Weighted clusters for the spin-1 bilinear-biquadratic model on the bilayer breathing kagome lattice, J = (0.4, 1, 0.6), b = −0.5

Spins 1 sit on the infinite bilayer breathing kagome lattice. Its 2D cell has six sites (A1 to A6), and A2(1,−1) is A2 shifted by (1,−1) cells. Each cell's 15 bonds form three symmetry classes:
class 1, J₁ = 0.4: A1–A2, A1–A3, A2–A3, A4–A5, A4–A6, A5–A6 (in a layer, making triangles)
class 2, J₂ = 1: A1–A2(1,−1), A1–A3(0,−1), A2–A3(−1,0), A4–A5(0,−1), A4–A6(1,−1), A5–A6(1,0) (in a layer, making triangles)
class 3, J₃ = 0.6: A1–A4, A2–A6, A3–A5 (rungs, making dimers)
H = Σ J [Sᵢ·Sⱼ + b (Sᵢ·Sⱼ)²] counts each bond once, with b = −0.5 and ħ = 1. Bound the ground-state energy per site, e.

Bounds are rounded outwards (lower ones down, upper ones up). Unless stated otherwise, gaps and percentages come from the printed numbers.

Let c₁, c₂, c₃ be the means of ⟨S·S⟩ over each class and q₁, q₂, q₃ those of ⟨(S·S)²⟩ over each class. Then e = 0.4 c₁ + c₂ + 0.3 c₃ − 0.2 q₁ − 0.5 q₂ − 0.15 q₃. One bond has S·S = −2, −1, 1 at total spin 0, 1, 2, with levels −1.6, −0.6, 0.2 in class 1; −4, −1.5, 0.5 in class 2; −2.4, −0.9, 0.3 in class 3. Term by term, e ≥ −1.6 − 4 − (1/2) × 2.4 = −6.8000.

Any state bounds e from above. These repeat a unit along the given cell vectors, perhaps with commuting or disjoint gates on top, so that interval arithmetic can evaluate them on the infinite lattice.
optimized unit | repeated by | e ≤
six unentangled spins | (1,0) (0,1) | −2.4117
three 6-site clusters | (1,1) (1,−2) | −2.8939
two 6-site clusters joined by four 3-site gates | (1,0) (1,−2) | −2.8950

For Anderson's cluster bound, spread one cell's total couplings, 2.4 for c₁, 6 for c₂, 1.8 for c₃, −1.2 for q₁, −3 for q₂ and −0.9 for q₃, over the matching terms in a cluster, to make an operator W. Averaged over its symmetry copies, ⟨W⟩ = 6e in the ground state, so e ≥ λ/6 for its lowest eigenvalue λ. The weights can be tuned, and other terms added with weights that cancel over equivalent places, since neither changes that average. These are four of 28 clusters tried with tuned weights, each the best trade-off of bound and simplicity in its size range, except III, picked as a weaker contrast:
I, A1 with four of its five neighbours and two further sites: A1, A2, A3, A3(0,−1), A2(1,−1), A5(0,−1), A6(1,−1)
II, A1 with its five neighbours and two further sites: A1, A4, A2, A3, A3(0,−1), A2(1,−1), A5(0,−1), A6(1,−1)
III, a square with four of its ten neighbours: A1, A4, A5(0,−1), A3(0,−1), A3, A5, A1(0,−1), A4(0,−1)
IV, a class-2 bond with its seven neighbours and one further site: A1, A2(1,−1), A3(0,−1), A5(0,−1), A4, A6(1,−1), A3, A3(1,−1), A2, A1(1,−1)

The table has certified lower bounds on e, with the number of free weights in brackets. The gap is from a row's best bound to the best trial state's energy, relative to 1.7617, that state's depth below the infinite-temperature energy −17/15.
cluster | sites | bonds by class | equal weights | tuned weights | added pair terms | added four-site terms | gap | seconds
I | 7 | 3+4+2 | −3.6145 | −3.3078 (6) | −3.3032 (8) | −3.3028 (9) | 23% | 0.4
II | 8 | 3+6+3 | −3.3533 | −3.0890 (10) | −3.0828 (14) | −3.0725 (31) | 10% | 3
III | 8 | 4+2+4 | −5.0733 | −4.7341 (2) | none free | none free | 104% | 0.5
IV | 10 | 6+6+3 | −3.3463 | −3.0672 (12) | −3.0642 (26) | not run | 9.6% | 37
On IV, tuned weights close 62% of the gap from −3.3463 and added pair terms 0.66%. The 7 sites of I beat the 8 of III by 1.4313.

Number the sites of IV from 1 to 10. Each row's terms share its weight evenly.
for | terms | equal weight | mean in a ground state of that W | tuned weight
c₁ | 1–7, 2–8 | 0.8 | −0.010 | 0.91
c₁ | 1–9, 2–10 | 0.8 | −0.010 | 0.92
c₁ | 7–9, 8–10 | 0.8 | −1.978 | 0.57
c₂ | 1–2 | 1 | −0.626 | 1.38
c₂ | 1–3, 2–3 | 2 | −0.649 | 3.65
c₂ | 4–5, 4–6 | 2 | −0.648 | 0.67
c₂ | 5–6 | 1 | −0.636 | 0.3
c₃ | 1–5, 2–6 | 1.2 | −1.333 | 1.55
c₃ | 3–4 | 0.6 | −1.340 | 0.25
q₁ | 1–7, 2–8 | −0.4 | 1.459 | −0.66
q₁ | 1–9, 2–10 | −0.4 | 1.459 | −0.66
q₁ | 7–9, 8–10 | −0.4 | 3.978 | 0.12
q₂ | 1–2 | −0.5 | 2.246 | −1.43
q₂ | 1–3, 2–3 | −1 | 2.268 | −0.92
q₂ | 4–5, 4–6 | −1 | 2.269 | −0.31
q₂ | 5–6 | −0.5 | 2.259 | −0.34
q₃ | 1–5, 2–6 | −0.6 | 2.969 | −1.02
q₃ | 3–4 | −0.3 | 2.970 | 0.12
Equal weights let c₁ be −1.978 on 7–9 but −0.010 on the equivalent 1–7. Tuning gives these two terms the weights 0.29 and 0.46, and both means become −0.485 in a mixture of the tuned W's lowest states. For total Sᶻ = 0, 1, 2, 3, 4, W's lowest levels are −18.4042, −18.4026, −18.4026, −18.3209, −18.2914, and no other sector goes below the least of them. With these rounded weights, interval Cholesky factorization proves W ≥ −18.4042, so e ≥ −3.0674. The table's −3.0672 comes from a separate certificate, with the weights tuned to seven decimals.

That optimum still tells apart operators that the lattice makes equivalent. Added terms equalize the sets (a), (b) and (c) in turn, each the best of up to four tried, using four of the 14 further free weights.
set | added terms | mean just before its turn | weight
(a) | S·S on 1–8, 2–7 | 0.249 | 0.08
(a) | S·S on 3–9, 3–10 | 0.128 | −0.08
(b) | (S·S)² on 1–10, 2–9 | 1.351 | −0.11
(b) | (S·S)² on 3–7, 3–8 | 1.446 | 0.11
(c) | (S·S)² on 1–4, 2–4 | 1.364 | −0.11
(c) | (S·S)² on 1–6, 2–5 | 1.389 | −0.14
(c) | (S·S)² on 3–5, 3–6 | 1.426 | 0.25
The 18 earlier weights are now 0.88, 0.95, 0.57, 1.66, 3.28, 0.73, 0.33, 1.62, 0.18, −0.71, −0.6, 0.11, −1.2, −1.17, −0.32, −0.31, −0.92, 0.02. With this rounding, W ≥ −18.3907, so e ≥ −3.0652, a gain of 0.0022. With unrounded weights, the three steps bring 28%, 33% and 39% of the gain. The table's −3.0642 comes from a separate certificate, with all 26 free weights tuned to seven decimals.

The best lower bound is the table's entry for IV with added pair terms, whose certificate isn't printed. So −3.0642 ≤ e ≤ −2.8950, which is 0.4833 to 0.6525 below the unentangled state's −2.4117.
uncertified mean | optimum of cluster IV | best trial state | difference × coefficient in e
c₁ | −0.4855 | −0.0769 | 0.1634
c₂ | −0.6302 | −0.6367 | −0.0065
c₃ | −1.2725 | −1.3589 | −0.0259
q₁ | 1.8288 | 1.3872 | 0.0883
q₂ | 2.1550 | 2.2022 | −0.0236
q₃ | 2.7646 | 2.9428 | −0.0267
The last column adds up to 0.1690, which differs from cluster IV's gap of 0.1692 owing to rounding.

Retuning cluster II, without added terms, at other values of b gives these bounds, beside some of its uncertified means:
b | e ≥ | q₁ | q₂ | q₃
−1.1 | −5.4310 | 2.04 | 2.45 | 2.45
−0.9 | −4.6350 | 2.00 | 2.39 | 2.55
−0.7 | −3.8516 | 1.94 | 2.30 | 2.66
−0.3 | −2.3621 | 1.77 | 1.95 | 2.84
−0.1 | −1.6945 | 1.68 | 1.67 | 2.68
0.3 | −0.6048 | 1.50 | 1.21 | 1.82
Used as a trial state at another b, the original ground state has energy e + (0.4 q₁ + q₂ + 0.3 q₃)(b + 0.5), which can't be below that row's bound. Since e ≤ −2.8950, b = −0.1 gives 0.4 q₁ + q₂ + 0.3 q₃ ≥ (−1.6945 + 2.8950)/0.4 ≥ 3.001 and b = −1.1 gives 0.4 q₁ + q₂ + 0.3 q₃ ≤ (−5.4310 + 2.8950)/(−0.6) ≤ 4.227.